A stack of four layers of electrons

Fermions with the Coulomb interaction fill parallel planes, each with density 1/(πr_s²) and a neutralizing background in that plane, with no tunnelling. In Hartree units, we bound the ground-state energy per particle, ε, for d = 1.5, 4 and 8.

Layer | Height z | Charge | r_s | Flavours | Principal masses
1 | 0 | −1 | 3 | 2 | 5, 10
2 | d | −1 | 3 | 1 | 1
3 | 2d | −1 | 3 | 1 | 1, 4
4 | 4d | −1 | 3 | 1 | 1, 4

Bounds on ε are rounded outwards (lower ones down, upper ones up). Gaps and the trial's gain come from the printed numbers.

A layer with ν flavours has kinetic energy at least t = 1/(ν m r_s²), and its Fermi sea has the exchange energy −8/(3π√ν r_s), with m the masses' geometric mean and exchange reduced by the ellipse. From above, each layer is independently a sea, a polarized sea or a crystal (a polarized determinant of Gaussians on a triangular lattice). Let x be its share of the particles.

Layer | Share x | t | Exchange | Best state | Kinetic | Potential
1 | 1/4 | 0.00786 | −0.199 | crystal | 0.0394 | −0.3377
2 | 1/4 | 0.1111 | −0.283 | sea | 0.1111 | −0.2829
3 | 1/4 | 0.0556 | −0.275 | sea | 0.0556 | −0.2747
4 | 1/4 | 0.0556 | −0.275 | sea | 0.0556 | −0.2747
So Σxt = 0.0575 and ε ≤ −0.227.

From below (Onsager, Lieb–Narnhofer), smear each charge of layer i, and its background, over a ball of radius Rᵢ, and let zᵢⱼ be the layers' distances. By Newton's theorem that can only lower repulsion. The smeared energy is positive, once the self-energies 3x/(5R) are added. A sheet's potential is −2πn|z|, so unsmearing the backgrounds costs xᵢ⟨|zᵢⱼ + h − h′| − zᵢⱼ⟩/r_s,j² for each ordered pair of layers, h and h′ being heights in their balls. Within a layer that's 18xR/(35r_s²). For hollow shells 3/5 and 18/35 become 1/2 and 2/3.

d = 1.5 | 1 | 2 | 3 | 4
R | 2.5 | 2.2 | 2.3 | 3
R/r_s | 0.83 | 0.73 | 0.77 | 1.0
self-energy | 0.0600 | 0.0682 | 0.0652 | 0.0500
own background | 0.0357 | 0.0314 | 0.0329 | 0.0429
The overlap 1–2 (2.5 + 2.2 > 1.5) costs 0.0136, 2–3 (2.2 + 2.3 > 1.5) costs 0.0118, 3–4 (2.3 + 3 > 3) costs 0.0020 and 1–3 (2.5 + 2.3 > 3) costs 0.0009. The remaining overlap 2–4 costs less than 0.0001. So ε ≥ 0.0575 − 0.2434 − 0.1429 − 0.0284, which certifies −0.358.

d = 4 | 1 | 2 | 3 | 4
R | 3.1 | 3 | 3.1 | 3.2
R/r_s | 1.0 | 1.0 | 1.0 | 1.1
self-energy | 0.0484 | 0.0500 | 0.0484 | 0.0469
own background | 0.0443 | 0.0429 | 0.0443 | 0.0457
The overlap 1–2 (3.1 + 3 > 4) costs 0.0008 and 2–3 (3 + 3.1 > 4) costs 0.0008. So ε ≥ 0.0575 − 0.1937 − 0.1772 − 0.0016, which certifies −0.315.

d = 8 | 1 | 2 | 3 | 4
R | 3.2 | 3.2 | 3.2 | 3.2
R/r_s | 1.1 | 1.1 | 1.1 | 1.1
self-energy | 0.0469 | 0.0469 | 0.0469 | 0.0469
own background | 0.0457 | 0.0457 | 0.0457 | 0.0457
No two layers' balls overlap. So ε ≥ 0.0575 − 0.1876 − 0.1828, which certifies −0.313.

ε ≥ | d = 1.5 | d = 4 | d = 8
equal shells | −0.379 (R = 1.94) | −0.330 (R = 2.5) | −0.328 (R = 2.6)
unequal shells | −0.376 | −0.329 | −0.328
unequal balls | −0.358 | −0.315 | −0.313
best gap/0.285, the trial's gain over Σxt | 46% | 31% | 30%